Moment bounds for ions of spin 1/2 and 1 joined by a ligand at 120°

The cluster has five orbitals and seven electrons, with model parameters in eV:
- ion A: orbital d₁ at ε = −4; U = 8
- ligand L: orbitals x and y at ε = −8; U = 4, J = 0.8
- ion B: orbitals d₁ and d₂ at ε = −10; U = 8, J = 1
Each atom has Σ εᵢnᵢ + U Σ nᵢ↑nᵢ↓, plus Kanamori's (U − 5J/2)nᵢnⱼ − 2J Sᵢ·Sⱼ + J(c†ᵢ↑c†ᵢ↓cⱼ↓cⱼ↑ + h.c.) for each pair of its orbitals. The hopping −t Σσ (c†ᵢσ cⱼσ + h.c.) has t = 1.04 for A(d₁)–L(x); t = −1.04 for B(d₁)–L(x); t = 0.6 for A(d₁)–L(y) and B(d₁)–L(y).

E(S) is this finite model's lowest energy with total spin S, measured from −35 eV, the rounded minimum without hopping. Do high-degree operators on single atoms or bilinears between atoms give the better lower bound?

Bounds are rounded outwards (lower ones down, upper ones up). Gaps and percentages come from the printed numbers, and those marked ≤ are rounded up.

Writing n(s) for n electrons with spin s, the interacting atoms have these lowest energies at and near their fillings:
- A: 0(0) at 0; 1(1/2) at −4; 2(0) at 0
- L: 2(0) at −12.8; 2(1) at −14.4; 3(1/2) at −16; 4(0) at −16
- B: 1(1/2) at −10; 2(0) at −13; 2(1) at −15; 3(1/2) at −11

Without hopping, a lowest state has 1(1/2) on A, 4(0) on L and 2(1) on B, at −4 − 16 − 15. With it, numerical eigenvectors give E(1/2) ≤ −0.66708 and E(3/2) ≤ −0.64996. For certified lower bounds we minimize ⟨H⟩ over symmetric moments that make ⟨X†Y⟩ positive semidefinite for X and Y in one list for the whole cluster, in a state annihilated by Σnᵢ − 7, by the total Sᶻ − S and S⁺, and by operators that lead to an impossible sector. The list always has 1, c, c† and the bilinears within each atom.

One route adds the bilinears between atoms, which gives the D, Q and G conditions. The other makes each interacting atom's density matrix positive, and adds the spin-½ parts of its cubic operators c†cc and quintic ones c†c†ccc, with adjoints, in which just one orbital, a hopping one, appears an odd number of times. For example, with L's orbitals numbered in order, the commutator of c₁↑ with that atom's energy is −8c₁↑ + 4n₁↓c₁↑ + 1.6n₂↑c₁↑ + 2.4n₂↓c₁↑ − 0.8S⁻₂c₁↓ + 0.8c†₁↓c₂↓c₂↑. Spin dressing adds Sᶻc↑ + S⁻c↓, with an ion's spin and another atom's hopping electron.

constraints | moments for each S | seconds | E(1/2) ≥ | E(3/2) ≥ | gap/|E(1/2)|
atomic density matrices | 127, 127 | 0.4 | −0.965 | −0.6552 | 45%
those + cubic | 277, 277 | 0.6 | −0.7059 | −0.64999 | 5.8%
those + cubic + quintic | 549, 549 | 2.2 | −0.7017 | −0.64997 | 5.2%
DQG | 273, 273 | 0.5 | −0.66711 | −0.64997 | ≤0.01%
DQG + atomic density matrices | 285, 285 | 1.2 | −0.66711 | −0.64997 | ≤0.01%
both routes | 645, 645 | 3.5 | −0.66710 | −0.64997 | ≤0.01%
both + spin dressing | 847, 847 | 7.7 | −0.66710 | −0.64997 | ≤0.01%

For the doublet, which hopping takes down to −0.667 eV, DQG ends within 0.03 meV, while the atomic route leaves 34.62 meV. The trial states put the quartet 17.12 meV above the doublet, and the table proves at least 17.11 meV. These are some uncertified optimal moments for S = 1/2, each rounded on its own, where a hop is Σσ (c†c + h.c.).

mean of | first row | with cubic | DQG | last row | trial state, symmetrized
electrons in A(d₁) | 1.000 | 1.033 | 1.070 | 1.070 | 1.070
electrons in L(x) | 1.793 | 1.874 | 1.891 | 1.891 | 1.891
electrons in L(y) | 1.985 | 1.961 | 1.969 | 1.969 | 1.969
electrons in B(d₁) | 1.000 | 1.042 | 1.070 | 1.070 | 1.070
electrons in B(d₂) | 1.222 | 1.090 | 1.000 | 1.000 | 1.000
spin squared on A | 0.750 | 0.724 | 0.697 | 0.697 | 0.697
spin squared on B | 1.719 | 1.828 | 1.911 | 1.911 | 1.911
hop A(d₁)–L(x) | 0.838 | 0.519 | 0.467 | 0.467 | 0.467
hop A(d₁)–L(y) | 0.096 | 0.266 | 0.229 | 0.229 | 0.229
hop L(x)–B(d₁) | −0.837 | −0.506 | −0.467 | −0.467 | −0.466
hop L(y)–B(d₁) | 0.095 | 0.258 | 0.229 | 0.229 | 0.229
spin product of A and B | −0.796 | −0.863 | −0.894 | −0.894 | −0.894

Scaling every hopping changes the comparison as follows, leaving out S = 3/2 (within 1 meV throughout).

S | factor | E(S) ≤ | with cubic | gap | DQG | gap
1/2 | 0.25 | −0.044796 | −0.04499 | 0.43% | −0.044798 | ≤0.01%
1/2 | 0.5 | −0.17631 | −0.1792 | 1.6% | −0.17632 | ≤0.01%
1/2 | 2 | −2.30092 | −2.582 | 12% | −2.30119 | 0.012%
1/2 | 4 | −7.4300 | −7.954 | 7.1% | −7.4317 | 0.023%